The π population of C3 in 7-aminocoumarin from density matrices under an energy cap

7-Aminocoumarin, C₉H₇NO₂, has the SMILES Nc1ccc2ccc(=O)oc2c1, whose order numbers its heavy atoms. It is held planar, with these (y, z) in Å: N1 (1.40, −3.08), C2 (0.68, −1.92), C3 (−0.74, −1.95), C4 (−1.46, −0.78), C5 (−0.83, 0.48), C6 (−1.51, 1.74), C7 (−0.81, 2.91), C8 (0.64, 2.93), O9 (1.35, 3.91), O10 (1.27, 1.68), C11 (0.58, 0.50), C12 (1.33, −0.67), H on N1 (2.41, −3.07), H on N1 (0.94, −3.98). The other hydrogens lie on the outer bisectors, with C–H = 1.09 Å. Ĥ is the Coulomb Hamiltonian of 8 of its 14 valence π electrons (76 electrons in all are frozen) in 8 orbitals: π₄² π₅² π₆² π₇² of Hartree–Fock (RHF) in 6-31G, and the lowest 4 of the 5 virtual π combinations closest to the STO-3G space. Its rounded integrals define a finite-basis problem, not the continuum one. Energies are in mEh, with totals counted from E(RHF) = −548.848 Eh. The Fock levels are π₄ −483 (23% on C5), π₅ −398 (21% each on C6 and C7), π₆ −348 (35% on C12), π₇ −290 (23% on C5), π₈ 133 (27% on C6), π₉ 210 (33% on C11), π₁₀ 242 (18% on C8) and π₁₁ 350 (22% each on C7 and C8). Percentages are uncertified weights of orbitals on atoms and, below, of vectors in excitations i → a of the RHF determinant (only the largest are listed).

ψ is the lowest of 1764 ¹A′ states (in Cs), and A is the π population of C3, the number of electrons in its atomic orbital. Operators are projected on these states. Atomic orbitals are the valence STO-3G functions, projected on all valence π orbitals, inactive ones included, and Löwdin-orthogonalized. Enclose ⟨A⟩ in ψ by semidefinite programs over the 1108 elements of the one- and two-electron density matrices, given the electron number N, the spin S and an upper bound U on the energy. Bounds are rounded outwards. Widths are taken from the printed bounds; other table entries, intermediate steps and diagnostics use unrounded values.

The one-electron matrix of A has the rounded eigenvalues 0 (×7), 0.776, and the frozen electrons add 0.236. Filling the unrounded ones from either end with 4 pairs gives A₋ = 0.23 ≤ A ≤ A₊ = 1.79. Shell by shell, RHF gives 0.2365 (frozen electrons) + 2×0.0212 (π₄) + 2×0.1427 (π₅) + 2×0.1639 (π₆) + 2×0.1183 (π₇) ≈ 1.13. Every state has ⟨O†O⟩ ≥ 0 for O ~ aa (D), a†a† (Q) and a†a (G), and ⟨O†O + OO†⟩ ≥ 0 for aaa (T1). For O ~ a†a that keep its spin and spatial symmetry, the eigenstate ψ also obeys 28 Brillouin equations ⟨[Ĥ, O]⟩ = 0 (B) and, being the lowest, stability, ⟨[O†, [Ĥ, O]]⟩ ≥ 0 (St). So ⟨A⟩ lies between the extremes of A over all density matrices that pass these tests and have ⟨Ĥ⟩ ≤ U; no gap is needed. With U = −52.77, from full CI, verified dual solutions give these intervals, whose widths are in units of 0.0188, the distance from RHF's 1.1285 to the uncertified true 1.1097:
conditions | largest block | seconds | energy ≥ | ⟨A⟩ | width
D and occupations ≤ 2 | 36 | 1.0 | −1590 | [0.23, 1.79] | 83
DQ | 36 | 1.6 | −374 | [0.51, 1.56] | 56
DQG | 64 | 3.1 | −65 | [0.94, 1.27] | 18
DQG + B | 64 | 3.0 | −65 | [1.056, 1.153] | 5.2
DQG + T1 | 168 | 8.8 | −56.4 | [1.01, 1.20] | 10
DQG + T1 + B | 168 | 8.5 | −56.4 | [1.085, 1.131] | 2.4

B removes 71% of the DQG width. It cannot raise the energy bound, since the relaxed set is closed under orbital rotations. T1 takes the distance from that bound to U from 12.23 to 3.63, for which a square-root law predicts a width of 0.33×√(3.63/12.23) ≈ 0.18; it is 0.19. Keeping occupations between 0 and 2, DQG + B gives [1.02, 1.17] without D, [1.04, 1.17] without Q and [0.62, 1.43] without G.

On states of this N and S, with the squares O†O sorted by O's spin, the DQG certificates read, with rounded multipliers, A − 0.94 ⪰ 0.00713(U − Ĥ) + squares, whose mean in ψ includes 38% from singlet G, 26% from triplet G and 16% from singlet D; and 1.27 − A ⪰ 0.00693(U − Ĥ) + squares, whose mean in ψ includes 34% from singlet G, 28% from triplet G and 22% from singlet Q. DQG's extreme one-electron density matrices (uncertified) differ most in:
element | of A | at the minimum | in ψ | at the maximum
π₇–π₉ | 0.167 | −0.139 | −0.021 | 0.105
π₅–π₉ | 0.183 | −0.105 | −0.005 | 0.098
π₆–π₉ | 0.197 | −0.122 | −0.023 | 0.077
π₇–π₁₁ | 0.101 | −0.055 | 0.004 | 0.056
The minimum has |⟨[Ĥ, O]⟩| = 110 for the rotation of π₆ into π₉, and a violated doublet T1 condition, led by a(π₅) a(π₆) a(π₁₀). The maximum has |⟨[Ĥ, O]⟩| = 100 for the rotation of π₆ into π₉, and a violated doublet T1 condition, led by a(π₄) a(π₄) a(π₁₀).

Looser caps give these intervals, beside the extremes over genuine states under the same cap:
cap U | all ¹A′ states (uncertified) | DQG | DQG + B | DQG + B + St
none | – | [0.23, 1.79] | [0.23, 1.79] | [0.42, 1.66]
0 (RHF) | [0.76, 1.45] | [0.72, 1.48] | [0.96, 1.23] | [0.96, 1.23]
−49.9 (CISD) | [1.03, 1.19] | [0.92, 1.29] | [1.05, 1.16] | [1.05, 1.16]
−52.77 (full CI) | [1.1066, 1.1128] | [0.94, 1.27] | [1.056, 1.153] | [1.056, 1.153]

Under the RHF and CISD caps, DQG + B gives a narrower interval than perfect knowledge of which density matrices belong to states would. With no cap, B and St leave 79% of DQG's interval, and B alone 100%. Every interval contains the RHF value, 1.1285, so the direction of the correlation shift is not decided.